Exact dimer ground states of a spin-½ chain with one dimer and a lone spin per cell

Each cell n ∈ ℤ has spins aₙ, bₙ and cₙ of length ½ (ħ = 1), in that order. With Tₙ = aₙ + bₙ,

H = D + λV, D = Σₙ 0.5 Tₙ², V = Σₙ [bₙ·Tₙ₊₁ + cₙ·Tₙ₊₁ + bₙ₊₁·Tₙ].

Singlets on these dimers have energy 0. Bracket the range −λ₋ ≤ λ ≤ λ₊ in which no state is lower.

Bounds are rounded outwards (lower ones down, upper ones up). Percentages come from the printed bounds.

If C is a spin, or a sum of spins, outside a dimer of total spin T, and has length at most ℓ, then −r T²/2 ≤ C·T ≤ ℓ T²/2, with r = 1 for ℓ = ½ and ℓ + 1 otherwise, the triplet being the worst case. H ≥ 0 as long as each dimer's term in D pays for its terms in λV.

For λ > 0, the terms of V, grouped by dimer, obey (bₙ₋₁ + cₙ₋₁ + bₙ₊₁)·Tₙ ≥ −(5/2) Tₙ²/2, so λ₊ ≥ 2/5. H is also the sum of the translates of

0.025 T₁² + 0.45 T₂² + 0.025 T₃² + λ[0.75 b₁·T₂ + 0.25 b₂·T₃ + c₁·T₂ + 0.25 b₂·T₁ + 0.75 b₃·T₂],

which on a₁…b₃ first turns negative at |λ| = 0.4027 for total spin 0, 0.4023 for 1, 0.4023 for 2 and 0.7117 for 3 (and no sooner for any other), so λ₊ ≥ 0.402.

Any state with ⟨λV⟩ < 0 wins once |λ| > ⟨D⟩/|⟨V⟩|. Trial states that gained little or nothing are left out. As a product state that repeats every two cells, couple b₁ with b₂ to a singlet, so that ⟨b₁·b₂⟩ = −3/4; likewise c₁ with a₂; likewise c₂ with a₃. Per cell this has ⟨D⟩ = 3/4 and ⟨V⟩ = −3/2, so λ₊ ≤ 1/2. The best state of a finite run, with singlets and unpolarized lone spins elsewhere, gives λ₊ ≤ 0.4758 on a₁…b₃ (total spin 0), 0.4654 on c₁…b₄ (½), 0.4530 on a₁…b₄ (½) and 0.4494 on c₁…b₅ (0). Matrix-product states of bond dimension χ give λ₊ ≤ 0.8694/1.9385 ≤ 0.4485 (χ = 4), 0.7552/1.7306 ≤ 0.4364 (χ = 8) and 0.7045/1.6243 ≤ 0.4338 (χ = 16). Sharing each term among its copies in a cluster, equally or optimally, gives these lower bounds on λ₊:

best cluster tried of each length | equal shares | optimized | short of 0.4338 by | time
a₁…b₂ | 0.318 | 0.333 | 23% | 0.02 s
c₁…b₃ | 0.333 | 0.333 | 23% | 0.03 s
b₁…b₃ | 0.353 | 0.3999 | 7.8% | 0.03 s
a₁…b₃ | 0.317 | 0.402 | 7.3% | 0.05 s
c₁…b₄ | 0.362 | 0.403 | 7.1% | 0.09 s
b₁…b₄ | 0.374 | 0.408 | 5.9% | 0.2 s
a₁…b₄ | 0.339 | 0.410 | 5.5% | 0.7 s
c₁…b₅ | 0.375 | 0.410 | 5.5% | 3 s

So 0.41 ≤ λ₊ ≤ 0.4338. The lower bound comes from the row a₁…b₄, and the upper from the state with χ = 16, by separate certificates that are not printed.

For λ < 0, the terms of −V, grouped by dimer, obey −(bₙ₋₁ + cₙ₋₁ + bₙ₊₁)·Tₙ ≥ −(3/2) Tₙ²/2, so λ₋ ≥ 2/3.

As a product state that repeats every cell, point a₁, b₁, c₁ up. Per cell this has ⟨D⟩ = 1 and ⟨V⟩ = 3/2, so λ₋ ≤ 2/3. So λ₋ = 2/3 exactly.